Proving Temple's hypothesis for ¹A₁, ³B₂ and ¹B₂ in LiHe₂⁵⁺ (isosceles triangle with apex angle 120°, R = 1 bohr)

Two electrons move in the continuum around fixed nuclei: He(1) and He(2) are each a distance R from Li, at an angle of 120°, where R = 1. In atomic units Ĥ = h₁ + h₂ + 1/r₁₂, with h = −∇²/2 − 2/r_He(1) − 3/r_Li − 2/r_He(2). Energies omit the nuclear repulsion, 2·6/1 + 4/1.732 ≈ 14.309. The point group is C2v, with He(1) at (0, 0.87, −0.21), Li at (0, 0, 0.29) and He(2) at (0, −0.87, −0.21). In each of the sectors ¹A₁ (totally symmetric), ³B₂ (transforming like y) and ¹B₂, the levels are E₀ ≤ E₁ ≤ …, with each multiplet counted once. How much repulsion must a bound on E₁ keep for Temple's inequality to bound E₀?

Bounds are rounded outwards (lower ones and ρ down, upper ones up). Gaps and widths come from the printed numbers, and the gaps are rounded up.

For a normalized ψ of K symmetrized correlated Gaussians, λ = ⟨Ĥ⟩ is an upper bound and r = (Ĥ − λ)ψ is the residual. If λ < ρ ≤ E₁, then (Ĥ − E₀)(Ĥ − ρ) ≥ 0, which gives Temple's E₀ ≥ λ − ‖r‖²/(ρ − λ). Even with half its kinetic energy, h is certified to stay above −13.8. So with T the electrons' kinetic energy and any s > 0, Ĥ + c ≥ (T + s)/2 for c = 27.6 + s/2. Dividing the product by Ĥ + c discounts the residual's short wavelengths, and gives the weighted bound E₀ ≥ λ − μ(ρ + c)/(ρ − λ) for a certified μ ≥ 2⟨r|(T + s)⁻¹|r⟩. Both norms are rounded up far enough to cover the rounding of λ.

The states of h below −1.13 are counted by the eigenvalues above 1 of its Birman–Schwinger kernel. Expanding that in 1950 Sturmians, with a bound on the rest, shows that eigenvalue number 31 is at most 0.972, so there are only 30: 13×a₁ + 7×b₂ + 7×b₁ + 3×a₂. Gaussian orbitals |i⟩ approximate those, and 3×b₂ + 5×a₁ + 3×b₁ + a₂ more, marked °, allow for correlation. Bounds on their residuals prove h ≥ Σ eᵢ|i⟩⟨i| − 1.13(1 − P), where P projects on all 42. These are the main ones used below, with their radius about the centre of charge, their mean inverse distance from each kind of centre (which shows where they sit) and their e:

orbital | √⟨r²⟩ | ⟨1/r_He(1)⟩ | ⟨1/r_Li⟩ | e
1a₁ | 0.617 | 1.09 | 2.90 | −8.625
1b₂ | 1.05 | 1.51 | 1.07 | −5.728
2a₁ | 1.07 | 1.31 | 1.43 | −5.111
3a₁ | 1.4 | 0.81 | 1.04 | −3.670
2b₂ | 1.6 | 0.77 | 0.80 | −2.804
3b₂ | 2.2 | 0.63 | 0.58 | −2.450
6a₁ | 2.2 | 0.55 | 0.64 | −2.282
5b₂ | 3.1 | 0.42 | 0.43 | −1.535
9b₂° | 2.0 | 0.91 | 0.93 | −0.639
17a₁° | 2.1 | 0.86 | 1.48 | −0.252
18a₁° | 1.9 | 0.87 | 2.75 | 0.079

Without repulsion a configuration has its bare energy, the sum of its e. A state with an electron outside P is only known to lie above −8.625 − 1.13 = −9.755, a ceiling on every bound from these orbitals. Bazley's projection restores part of the repulsion: by Cauchy–Schwarz, 1/r₁₂ is at least the operator that is (Q r₁₂ Q)⁻¹ on a set Q of configurations and 0 elsewhere, so that replacement lowers every level. A bound is set either by an eigenvalue of the matrix inside Q or by something left outside. Q starts from the lowest two configurations. Each later step adds the lowest one outside if that holds the bound down, and otherwise the one that gains most at that step. The first few give a certificate: with their bare energies D on a diagonal and a rounded matrix M ≥ Q r₁₂ Q, completing squares in D + M⁻¹ − x leaves as many negative ones as there are eigenvalues below x. That is done with the exact M⁻¹ and shown rounded, without terms under 0.0005, and rounding M and x can leave it a little below the table's row for the same configurations. The conclusions use each table's last row, and not these short certificates. Each table also shows how far below λ the two bounds on E₀ fall with that ρ, rounded up.

¹A₁ has 18·19/2 (a₁⊗a₁) + 10·11/2 (b₂⊗b₂) + 10·11/2 (b₁⊗b₁) + 4·5/2 (a₂⊗a₂) = 291 configurations. With K = 256 (69 s), λ = −15.5687908, ‖r‖² = 0.312, s = 5, c = 30.1 and μ = 2.96×10⁻⁶.

added to Q | its bare energy | ρ set by | ρ | ρ − λ | Temple gap | weighted gap
nothing |  | 1a₁ 2a₁ | −13.736 | 1.8327908 | 0.171 | 0.0000265
(1a₁)² | −8.625 − 8.625 = −17.250 | 1a₁ 2a₁ | −13.736 | 1.8327908 | 0.171 | 0.0000265
1a₁ 2a₁ | −8.625 − 5.111 = −13.736 | Q's matrix | −12.747 | 2.8217908 | 0.111 | 0.0000183
1a₁ 6a₁ | −8.625 − 2.282 = −10.907 | Q's matrix | −12.726 | 2.8427908 | 0.110 | 0.0000181
(1b₂)² | −5.728 − 5.728 = −11.456 | Q's matrix | −12.707 | 2.8617908 | 0.110 | 0.0000180
1a₁ 18a₁° | −8.625 + 0.079 = −8.546 | Q's matrix | −12.692 | 2.8767908 | 0.109 | 0.0000180
1a₁ 17a₁° | −8.625 − 0.252 = −8.877 | Q's matrix | −12.677 | 2.8917908 | 0.108 | 0.0000179
all 291 |  | Q's matrix | −12.562 | 3.0067908 | 0.104 | 0.0000173

Dropping the repulsion already gives ρ > λ. For the first three, with x = −12.728:

rows of M | rows of M⁻¹, to four decimals | diagonal of D + M⁻¹ − x
0.747  −0.203  −0.038 | 1.4160  0.2745  0.0531 | −3.1060
−0.203  1.090  −0.222 | 0.2745  0.9903  0.1066 | −0.0177
−0.038  −0.222  2.161 | 0.0531  0.1066  0.4746 | 2.2956

The quadratic form is about −3.106(v₁ − 0.088v₂ − 0.017v₃)² + 2.297(v₃ + 0.048v₂)² + 0.0011v₂². Outside Q nothing is below 1a₁ 3a₁ at −12.295, so E₁ ≥ −12.728, against the table's −12.726.

³B₂ has 18·10 (a₁⊗b₂) + 10·4 (b₁⊗a₂) = 220 configurations. With K = 256 (76 s), λ = −13.4578195, ‖r‖² = 0.259, s = 5, c = 30.1 and μ = 3.10×10⁻⁶.

added to Q | its bare energy | ρ set by | ρ | ρ − λ | Temple gap | weighted gap
nothing |  | 1a₁ 2b₂ | −11.429 | 2.0288195 | 0.128 | 0.0000286
1a₁ 1b₂ | −8.625 − 5.728 = −14.353 | 1a₁ 2b₂ | −11.429 | 2.0288195 | 0.128 | 0.0000286
1a₁ 2b₂ | −8.625 − 2.804 = −11.429 | 1a₁ 3b₂ | −11.075 | 2.3828195 | 0.109 | 0.0000248
1a₁ 3b₂ | −8.625 − 2.450 = −11.075 | 1b₂ 2a₁ | −10.839 | 2.6188195 | 0.0989 | 0.0000229
1b₂ 2a₁ | −5.728 − 5.111 = −10.839 | Q's matrix | −10.799 | 2.6588195 | 0.0975 | 0.0000226
1a₁ 5b₂ | −8.625 − 1.535 = −10.160 | Q's matrix | −10.788 | 2.6698195 | 0.0971 | 0.0000225
1a₁ 9b₂° | −8.625 − 0.639 = −9.264 | Q's matrix | −10.776 | 2.6818195 | 0.0966 | 0.0000224
all 220 |  | Q's matrix | −10.743 | 2.7148195 | 0.0955 | 0.0000222

Dropping the repulsion already gives ρ > λ. For the first three, with x = −10.8:

rows of M | rows of M⁻¹, to four decimals | diagonal of D + M⁻¹ − x
1.259  −0.053  −0.209 | 0.8082  0.0266  0.0771 | −2.7448
−0.053  1.590  0.007 | 0.0266  0.6298  0.0005 | 0.0008
−0.209  0.007  2.188 | 0.0771  0.0005  0.4644 | 0.1894

The quadratic form is about −2.745(v₁ − 0.010v₂ − 0.028v₃)² + 0.192(v₃ + 0.007v₂)² + 0.0011v₂². Outside Q nothing is below 1b₂ 2a₁ at −10.839, so E₁ ≥ −10.839.

¹B₂ has 18·10 (a₁⊗b₂) + 10·4 (b₁⊗a₂) = 220 configurations. With K = 256 (72 s), λ = −13.1962353, ‖r‖² = 0.282, s = 5, c = 30.1 and μ = 4.48×10⁻⁶.

added to Q | its bare energy | ρ set by | ρ | ρ − λ | Temple gap | weighted gap
nothing |  | 1a₁ 2b₂ | −11.429 | 1.7672353 | 0.160 | 0.0000474
1a₁ 1b₂ | −8.625 − 5.728 = −14.353 | 1a₁ 2b₂ | −11.429 | 1.7672353 | 0.160 | 0.0000474
1a₁ 2b₂ | −8.625 − 2.804 = −11.429 | 1a₁ 3b₂ | −11.075 | 2.1212353 | 0.133 | 0.0000402
1a₁ 3b₂ | −8.625 − 2.450 = −11.075 | 1b₂ 2a₁ | −10.839 | 2.3572353 | 0.120 | 0.0000367
1b₂ 2a₁ | −5.728 − 5.111 = −10.839 | Q's matrix | −10.787 | 2.4092353 | 0.118 | 0.0000360
1a₁ 5b₂ | −8.625 − 1.535 = −10.160 | Q's matrix | −10.775 | 2.4212353 | 0.117 | 0.0000358
1a₁ 9b₂° | −8.625 − 0.639 = −9.264 | Q's matrix | −10.760 | 2.4362353 | 0.116 | 0.0000356
all 220 |  | Q's matrix | −10.726 | 2.4702353 | 0.115 | 0.0000352

Dropping the repulsion already gives ρ > λ. For the first three, with x = −10.787:

rows of M | rows of M⁻¹, to four decimals | diagonal of D + M⁻¹ − x
1.034  −0.100  −0.259 | 1.0033  0.0643  0.1196 | −2.5627
−0.100  1.567  −0.004 | 0.0643  0.6423  0.0088 | 0.0003
−0.259  −0.004  2.174 | 0.1196  0.0088  0.4743 | 0.1863

The quadratic form is about −2.563(v₁ − 0.025v₂ − 0.047v₃)² + 0.192(v₃ + 0.062v₂)² + 0.0012v₂². Outside Q nothing is below 1b₂ 2a₁ at −10.839, so E₁ ≥ −10.839.

Below, E₀ is enclosed by λ and the smallest gap. Separate Ritz calculations bound E₁ from above. The width of E₀'s enclosure is given relative to the ionization energy (the ion's ground energy, from a separate trial function, less this level's upper bound: −8.621 + 15.568 = 6.947 for ¹A₁, −8.621 + 13.457 = 4.836 for ³B₂, −8.621 + 13.196 = 4.575 for ¹B₂).

sector | leading configurations of E₀ → E₁ (uncertified) | E₀ | width | E₁ | E₁ − E₀
¹A₁ | (1a₁)² (97%) → 1a₁ 2a₁ (94%) | [−15.5688081, −15.5687908] | 0.00025% | [−12.562, −12.463] | [3.006, 3.106]
³B₂ | 1a₁ 1b₂ (over 99%) → 1a₁ 2b₂ (97%) | [−13.4578417, −13.4578195] | 0.00046% | [−10.743, −10.718] | [2.714, 2.740]
¹B₂ | 1a₁ 1b₂ (98%) → 1a₁ 2b₂ (91%) | [−13.1962705, −13.1962353] | 0.00077% | [−10.726, −10.693] | [2.470, 2.504]

The second Ritz value of ψ's Gaussians, −10.559 in ³B₂ and −10.562 in ¹B₂, is above E₁ and would be a false ρ. The lowest triplet is ³B₂, as the same methods give ³A₁ ≥ −12.853, ³B₁ ≥ −11.790 and ³A₂ ≥ −10.622.